Densest packings on the breathing kagome lattice that avoid given separations

The infinite breathing kagome lattice has sites (0,0), (2,0), (0,2), repeated with periods (5,0) and (0,5), with metric R² = x² + xy + y². Each site has an occupation n = 0 or 1. Pairs fall into symmetry classes, and no two particles may form a pair of an excluded class.

class | R² | example | pairs per site
1 | 4 | (0,0) to (2,0) | 1
2 | 9 | (−3,0) to (0,0) | 1
3 | 19 | (−3,0) to (0,2) | 2
4 | 25 | (0,0) to (5,0) | 2
4′ | 25 | (0,2) to (5,2) | 1
5 | 39 | (0,0) to (5,2) | 2
6 | 49 | (0,−3) to (5,0) | 2
6′ | 49 | (0,0) to (7,0) | 1

Bound the greatest density θ of this hard-core gas, over all configurations, when the excluded classes are {1, 2, 3, 4, 4′}, {1, 2, 3, 4, 4′, 5}, {1, 2, 3, 4, 4′, 5, 6} or {1, 2, 3, 4, 4′, 5, 6, 6′}.

An inequality that holds in every state of a small cluster can be averaged over all the cluster's symmetry images. That makes it a linear constraint on θ = ⟨n⟩ in any configuration, periodic or not. Below, a, b, c, … are the values on a cluster's sites, in order, and brackets give the classes of their pairs.

Excluding {1, 2, 3, 4, 4′}.
On the pair a (0,0), b (2,0) [excluded], ⟨(1−a)(1−b)⟩ = 1 − 2θ ≥ 0. Hence θ ≤ 1/2.
On the equilateral triangle a (0,0), b (2,0), c (0,2) [all pairs excluded], only one particle fits, so 1 − 3θ ≥ 0. Hence θ ≤ 1/3.
On a (2,0), b (5,0), c (0,2), d (5,2), e (0,5), f (2,5) [all pairs excluded], only one particle fits, so 1 − 6θ ≥ 0. Hence θ ≤ 1/6.
With particles only where x − y ≡ 2, 13 mod 20 (12-site cell), θ = 1/6 is attained.

Excluding {1, 2, 3, 4, 4′, 5}.
On a (0,0), b (2,0), c (5,0), d (0,2), e (5,2), f (0,5), g (2,5) [all pairs excluded], only one particle fits, so 1 − 7θ ≥ 0. Hence θ ≤ 1/7.
With particles only where 2x − y ≡ 0 mod 7 (21-site cell), θ = 1/7 is attained.

Excluding {1, 2, 3, 4, 4′, 5, 6}.
On a (−3,−5), b (0,−5), c (2,−5), d (5,−5), e (−5,−3), f (0,−3), g (5,−3), k (−5,0), l (−3,0), m (0,0), o (2,0), p (5,0), r (−5,2), s (0,2), t (5,2), u (−5,5), v (−3,5), w (0,5), β (2,5), add these lines, whose means follow the arrows:
  −(b + c + g + k + p + r + v + w) − 2(f + l + m + o + s) → −18θ
  bs + ko − (dt + uβ) → 0, in a further class 6′, with R² = 49
  fw + lp − (ad + eu) → 0, in a further class 7, with R² = 64
Over 119 allowed states the least sum is −2, so 1 − 9θ ≥ 0. Hence θ ≤ 1/9.
With particles only where x − y ≡ 0 mod 15 (9-site cell), θ = 1/9 is attained.

Excluding {1, 2, 3, 4, 4′, 5, 6, 6′}. The bound θ ≤ 1/9 still holds.
With the same packing, θ = 1/9 is attained.

excluded classes | sites in the largest cluster that the bound uses | upper bound | packing's density | gap relative to that density
{1, 2, 3, 4, 4′} | 6 | 1/6 | 1/6 | 0
{1, 2, 3, 4, 4′, 5} | 7 | 1/7 | 1/7 | 0
{1, 2, 3, 4, 4′, 5, 6} | 19 | 1/9 | 1/9 | 0
{1, 2, 3, 4, 4′, 5, 6, 6′} | 19 | 1/9 | 1/9 | 0